Free energy of a mixed-spin Heisenberg cluster of seven sites

Quantum spins a of size 3/2 and b, c, d, e, f, g of size 1 have H = ΣJ S·S′ = a·b + a·c + a·e + a·f + b·e + c·d + f·g. With ħ and Boltzmann's constant 1, bound F = −T ln Z at T = 2.

Bounds are rounded outwards (lower ones down, upper ones up), and the gaps between them come from the printed numbers.

There are 4 × 3⁶ = 2916 states. With X = S(S + 1) = 15/4 and 2, the means mₙ of Hⁿ over them are m₁ = 0, m₂ = ΣJ²XX′/3 = (4×2×(15/4) + 3×2²)/3 = 14 and, with one triangle, abe, m₃ = (2/3)ΣΠ(JX) − ΣJ³XX′/6 = (2/3)(15) − 42/6 = 3. Exact integer traces give the next ones as 2995/6, 7475/36, 601561/24, 1649837/144.

Adding angular momenta, (a·b + a·e + b·e) ≥ −7/2, c·(a + d) ≥ −7/2 and f·(a + g) ≥ −7/2, so H ≥ −21/2. Parallel spins give the ceiling 9.

Z/2916 is the mean over the spectrum of φ(x) = exp(−(1/2)x), whose derivatives alternate in sign. A Gauss, Radau or Lobatto rule replaces the spectrum by a few weighted nodes with the same first K moments. It fixes none, one or both of those two ends as nodes, and the others are the roots of an orthogonal polynomial. By Hermite's remainder it overestimates Z if it has a node at −21/2, and otherwise underestimates it.
K = 2: Radau gives (8/71) φ(−21/2) + (63/71) φ(4/3) ≈ 21.47 + 0.46, so F ≥ −22.132.
   Radau gives (81/95) φ(−14/9) + (14/95) φ(9) ≈ 1.856 + 0.002, so F ≤ −17.194.
K = 3: Lobatto gives 0.05689 φ(−21/2) + 0.8486 φ(−48/161) + 0.09448 φ(9) ≈ 10.841 + 0.985 + 0.001, so F ≥ −20.897.
   Gauss, from the roots of 14x² − 3x − 196, gives 0.5143 φ((3 − 13√65)/28) + 0.4857 φ((3 + 13√65)/28) ≈ 3.168 + 0.071, so F ≤ −18.306.
K = 4: Radau, from the roots of 4137x² − 10416x − 45212, gives 0.02442 φ(−21/2) + 0.62513 φ(−2.2786) + 0.3504 φ(4.796) ≈ 4.654 + 1.953 + 0.032, so F ≥ −19.742.
   Radau, from the roots of 5466x² + 15165x − 51112, gives 0.3438 φ(−4.745) + 0.6081 φ(1.971) + 0.04812 φ(9) ≈ 3.687 + 0.227 + 0.001, so F ≤ −18.685.
K = 5: Lobatto, from the roots of 588423x² + 310532x − 5896420, gives 0.013770 φ(−21/2) + 0.46325 φ(−3.4404) + 0.4877 φ(2.913) + 0.035329 φ(9) ≈ 2.624 + 2.588 + 0.114 + 0.0004, so F ≥ −19.302.
   Gauss, from the roots of x³ − 0.19395x² − 35.613x − 0.28469, gives 0.1995 φ(−5.867) + 0.6069 φ(−0.007994) + 0.1936 φ(6.069) ≈ 3.749 + 0.609 + 0.009, so F ≤ −18.904.
K = 6: Radau, from the roots of x³ − 3.1238x² − 28.236x + 31.735, gives 0.007666 φ(−21/2) + 0.30823 φ(−4.5714) + 0.5458 φ(1.044) + 0.1383 φ(6.652) ≈ 1.461 + 3.031 + 0.324 + 0.005, so F ≥ −19.102.
   Radau, from the roots of x³ + 3.77763x² − 24.5943x − 37.4226, gives 0.12521 φ(−6.6345) + 0.5336 φ(−1.343) + 0.3174 φ(4.200) + 0.02379 φ(9) ≈ 3.454 + 1.044 + 0.039 + 0.0003, so F ≤ −18.980.

Twenty traces took 6 s. Gaps are relative to −T ln 2916 − F, which is 3.07 at the last row's midpoint, and K = 11 is skipped.
K | F ≥ | F ≤ | gap
6 | −19.102 | −18.980 | 4.0%
7 | −19.045 | −19.010 | 1.1%
8 | −19.0281 | −19.0193 | 0.29%
9 | −19.0238 | −19.0217 | 0.068%
10 | −19.02281 | −19.02238 | 0.014%
12 | −19.022553 | −19.022537 | 0.00052%
13 | −19.0225443 | −19.0225417 | 8.5×10⁻⁵%
For the lower bound at K = 6, the bond-by-bond floor −16 gives −19.363, and the floor −9.90 from a certified diagonalization gives −19.085.

The susceptibility has χT = tr M²e^(−H/T)/Z, with M = ΣSᶻ. The same rules bound that trace, on the spectrum weighted by M², and it is divided by the opposite bound on Z. The mean of M² over all states is ΣX/3 = 21/4, that of M²H is (2/9)ΣJXX′ = 28/3, and higher powers of H give 1639/18, 13867/36, 814355/216, 9225937/432. With K = 12:
T | F ≥ | F ≤ | χT ≥ | χT ≤
8 | −64.685 | −64.684 | 4.223 | 4.224
4 | −33.582 | −33.581 | 3.462 | 3.463
2 | −19.023 | −19.022 | 2.503 | 2.504
1 | −12.974 | −12.966 | 1.56 | 1.59
1/2 | −11.01 | −10.77 | 0.50 | 1.75